Casimir bounds for spins 2 on a triangular prism with all its sides capped

All 9 sites have spin s = 2. H = Σ J Sᵢ·Sⱼ over 21 bonds:
J = 3 on 1–7, 1–9, 2–7, 2–8, 3–8, 3–9, 4–7, 4–9, 5–7, 5–8, 6–8, 6–9
J = 1 on 1–4, 2–5, 3–6
J = −1 on 1–2, 1–3, 2–3, 4–5, 4–6, 5–6
Bound E₀, the lowest of its 1,953,125 energies, by splitting H into solvable pieces.

Bounds are rounded outwards (lower ones down, upper ones up). Gaps, the slack and its shares come from the printed numbers.

If H is a sum of pieces, E₀ is at least the sum of their lowest eigenvalues. S(A) sums the spins on the sites A, so S(A)² = Σ s(s+1) + 2Σ Sᵢ·Sⱼ. Two such spins of sizes a and b, coupled to c (written a ⊗ b → c), have S(A)·S(B) = [c(c+1) − a(a+1) − b(b+1)]/2. Images are under the 12 symmetries generated by (2 3)(5 6)(7 9), (1 2)(4 5)(8 9) and (1 4)(2 5)(3 6).

Minimizing each bond, E₀ ≥ −6×2×2 − 3×2×(2 + 1) − 12×3×2×(2 + 1) = −258. That would need S₇·S(1,2,4,5) = −4×6 = −24, below its minimum −18.

A star is a site with some of its neighbours. A linear program shares the couplings among stars:
  2.5 S₇·S(1,2,4,5) ≥ −2.5×2×(8 + 1) = −45; likewise S₈·S(2,3,5,6) and S₉·S(1,3,4,6)
  0.5 S₁·S(4,7,9) ≥ −0.5×2×(6 + 1) = −7; likewise S₂·S(5,7,8), S₃·S(6,8,9), S₄·S(1,7,9), S₅·S(2,7,8) and S₆·S(3,8,9)
  −S₁·S₂ ≥ −2×2 = −4; likewise S₁·S₃, S₂·S₃, S₄·S₅, S₄·S₆ and S₅·S₆
Pairs in several pieces get their full J: 2×0.5 = 1 on 1–4; 2.5 + 0.5 = 3 on 1–7 (and pairs equivalent by symmetry). So E₀ ≥ −3×45 − 6×7 − 6×4 = −201. No weights do better: ⟨Sᵢ·Sⱼ⟩ = 4 on 1–2, 1–3, 2–3, 4–5, 4–6, 5–6; −5 on 1–4, 2–5, 3–6; −4.5 on 1–7, 1–9, 2–7, 2–8, 3–8, 3–9, 4–7, 4–9, 5–7, 5–8, 6–8, 6–9 obeys all such inequalities at this energy. But it makes S(1,4,7)² = 18 + 2×(−5 − 2×4.5) = −10, below its minimum 0.

Adding triangles:
  2.5 S₇·S(1,2,4,5) ≥ −2.5×2×(8 + 1) = −45; likewise S₈·S(2,3,5,6) and S₉·S(1,3,4,6)
  0.25 S(1,4,7)² ≥ 0; likewise S(1,4,9)², S(2,5,7)², S(2,5,8)², S(3,6,8)² and S(3,6,9)²
  −S₁·S₂ ≥ −2×2 = −4; likewise S₁·S₃, S₂·S₃, S₄·S₅, S₄·S₆ and S₅·S₆
Pairs in several pieces get their full J: 2×0.5 = 1 on 1–4; 2.5 + 0.5 = 3 on 1–7 (and pairs equivalent by symmetry). Subtract the squares' s(s+1) terms, 4.5×6 = 27. So E₀ ≥ −3×45 − 6×4 − 27 = −186. Bicliques such as S(1,5)·S(2,4,7) gain nothing.

S(A)², S(B)² and S(A)·S(B) commute, so mixed pieces are solvable too, bonded or not:
  3 S₇·S(1,2,4,5) + 0.25 S(1,2,4,5)² is least at 2 ⊗ 8 → 6: 3×(−18) + 0.25×72 = −36 [3 images]
  −1.5 S₁·S₂ ≥ −1.5×2×2 = −6; likewise S₁·S₃, S₂·S₃, S₄·S₅, S₄·S₆ and S₅·S₆
  −0.5 S₁·S₅ ≥ −0.5×2×2 = −2; likewise S₁·S₆, S₂·S₄, S₂·S₆, S₃·S₄ and S₃·S₅
Pairs in several pieces get their full J: 0.5 − 1.5 = −1 on 1–2; 2×0.5 = 1 on 1–4; 0.5 − 0.5 = 0 on 1–5 (and pairs equivalent by symmetry). Subtract the squares' s(s+1) terms, 3×6 = 18. So E₀ ≥ −3×36 − 6×6 − 6×2 − 18 = −174.

Any state's mean energy bounds E₀ from above. A collinear state with 7, 8, 9 down frustrates 1–4, 2–5, 3–6 and gives −12×12 − 6×4 + 3×4 = −156. In a coupled state Sᵢ acts as gᵢS(A) (projection theorem), with g = 1 at first. Joining A to B adds the energy K times the product S(A)·S(B), where K = Σ J gᵢgⱼ over the bonds between them:
  Align S(1,4) to 4: g = 1/2, inner bonds 1×4 = 4.
  Align S(2,3,5,6) to 8: g = 1/4, inner bonds −2×1×4 + 2×1×4 = 0.
  Align S(7,9) to 4: g = 1/2.
  S(2,3,5,6) with S₈, 8 ⊗ 2 → 6: product (42 − 72 − 6)/2 = −18, K = 4×3×(1/4) = 3, energy −54; g scales by (72 − 18)/42 = 9/7 and −2/7.
  S(1,4) with S(2,3,5,6,8), 4 ⊗ 6 → 10: product (110 − 20 − 42)/2 = 24, K = −4×1×(9/28)×(1/2) = −9/14, energy −108/7; g scales by (20 + 24)/110 = 2/5 and 3/5.
  S(1…6,8) with S(7,9), 10 ⊗ 4 → 6: product (42 − 110 − 20)/2 = −44, K = 4×3×(1/5)×(1/2) + 4×3×(27/140)×(1/2) = 33/14, energy −726/7.
So E₀ ≤ 4 − 54 − 108/7 − 726/7 = −1184/7, with S = 6.

method | certified E₀ | relative gap to −171.73
21 bonds | ≥ −258.00 | 50%
+ 189 stars | ≥ −201.00 | 17%
+ 14 triangles | ≥ −186.00 | 8.3%
+ 30 bicliques | ≥ −186.00 | 8.3%
15 pieces as above | ≥ −174.00 | 1.3%
SDP, ⟨O†O⟩ ≥ 0 for O linear in the spins (6 moments, <0.1 s) | ≥ −234.01 | 36%
SDP, O quadratic (80 moments, 0.1 s) | ≥ −171.84 | 0.064%
collinear | ≤ −156.00 | 9.2%
coupled | ≤ −169.14 | 1.5%
matrix-product state (80 multiplets kept, S = 6, 2 s) | ≤ −171.73 | 0

Uncertified ⟨Sᵢ·Sⱼ⟩, averaged over images, in the matrix-product state (coupled state in brackets): 3.91 (3.90) on 1–2, 4.00 (4.00) on 1–4, −4.45 (−4.38) on 1–7. The last split's slack, −171.73 + 174 = 2.27, divides among its pieces by how far their means in that state (from unrounded correlations) exceed their minima:
piece | mean | minimum | share with images
3 S₇·S(1,2,4,5) + 0.25 S(1,2,4,5)² | −35.61 | −36 | 52%
−1.5 S₁·S₂ | −5.863 | −6 | 36%
−0.5 S₁·S₅ | −1.954 | −2 | 12%